The mixture A₅B₂ in a two-dimensional trap, with Coulomb forces

Five bosons A of mass 1 and two bosons B of mass 1 move in ℝ², each with p²/2m + ½mx² (ħ = ω = 1). A pair at distance r has V = 1/r for AA, V = 0.5/r for AB and V = 0.25/r for BB. E is the ground-state energy.

Bounds, including those on the pairs' levels, are rounded outwards (lower ones down, upper ones up). The gap and its percentage come from the printed numbers.

The total mass is 5 + 2 = 7. Post's identity makes H − 1 a sum of pair terms ½wp² + ½kr² + V, with k = mm′/7 and w = (m + m′)²/(7mm′). Bazley's projection certifies their levels.
pair | number | k | w | √(wk) | first order | level ≥
AA | 10 | 1/7 | 4/7 | 0.2857 | 0.2857 + 1.2533 | 1.0255
AB | 10 | 1/7 | 4/7 | 0.2857 | 0.2857 + 0.6267 | 0.7297
BB | 1 | 1/7 | 4/7 | 0.2857 | 0.2857 + 0.3133 | 0.5411
So E ≥ 1 + 10 × 1.0255 + 10 × 0.7297 + 0.5411 = 19.0931.

The internal kinetic energy of A₅ and B₂ can be reshared, since any normalized mix of pᵢ − P/N, pⱼ − P′/N′ and two species' relative momentum is conjugate to r, with P and P′ their total momenta. A share s from N bosons of total mass M gives like pairs w = 4s/M, and n unlike pairs √w = Σ√(s(N − 1)²/Mn) + √((M + M′)²/7MM′n). A gives 0.73 (was 5/7) to AA and 0.27 (was 2/7) to AB; B gives 0.72 (was 5/7) to AB and 0.28 (was 2/7) to BB (0.39 s to optimize).
pair | w, rounded down | √(wk) | first order | level ≥
AA | 0.73 × 4/5 ≥ 0.58400 | 0.2888 | 0.2888 + 1.2465 | 1.0280
AB | [√(0.27 × 8/25) + √(0.72 × 1/20) + √(7/100)]² ≥ 0.55987 | 0.2828 | 0.2828 + 0.6299 | 0.7275
BB | 0.28 × 2 ≥ 0.56000 | 0.2828 | 0.2828 + 0.3149 | 0.5389
Now E ≥ 1 + 10 × 1.0280 + 10 × 0.7275 + 0.5389 = 19.0939.

From above take exp(−½Σar²), with a = 0.04 for AA, 0.079 for AB and 0.1 for BB. A pair has ⟨r²⟩ = R and ⟨1/r⟩ = √(π/R), where R is its resistance in a network of conductances a. Modes within A have stiffness 5 × 0.04 + 2 × 0.079 = 0.358 and within B have stiffness 5 × 0.079 + 2 × 0.1 = 0.595. Energies are rounded up.
pair | R | (1/2)a(1/m + 1/m′) | (1/2)kR | ⟨V⟩ | all such pairs
AA | 2/0.358 ≈ 5.587 | 0.0400 | 0.3991 | 0.7499 | 11.8900
AB | (4/5)/0.358 + (1/2)/0.595 + 1/0.7900 ≈ 4.341 | 0.0790 | 0.3101 | 0.4254 | 8.1450
BB | 2/0.595 ≈ 3.3613 | 0.1000 | 0.2401 | 0.2417 | 0.5818
With the centre of mass, E ≤ 21.6168.

So 19.0939 ≤ E ≤ 21.6168. The gap 2.5229 is 21% of the trial state's Σ|⟨V⟩| = 12.0, and resharing gained little. Gaussians of the unrounded widths overshoot the reshared levels by totals of 1.7327 for AA, 0.7249 for AB and 0.0262 for BB, leaving 0.0391 for the trial state's extra kinetic energy and rounding.

Scaling every V gives:
V for AB | A's share to AB | Post | reshared | upper
0.1/r | 0.32 | 10.316 | 10.318 | 10.545
2/r | 0.28 | 39.128 | 39.129 | 49.965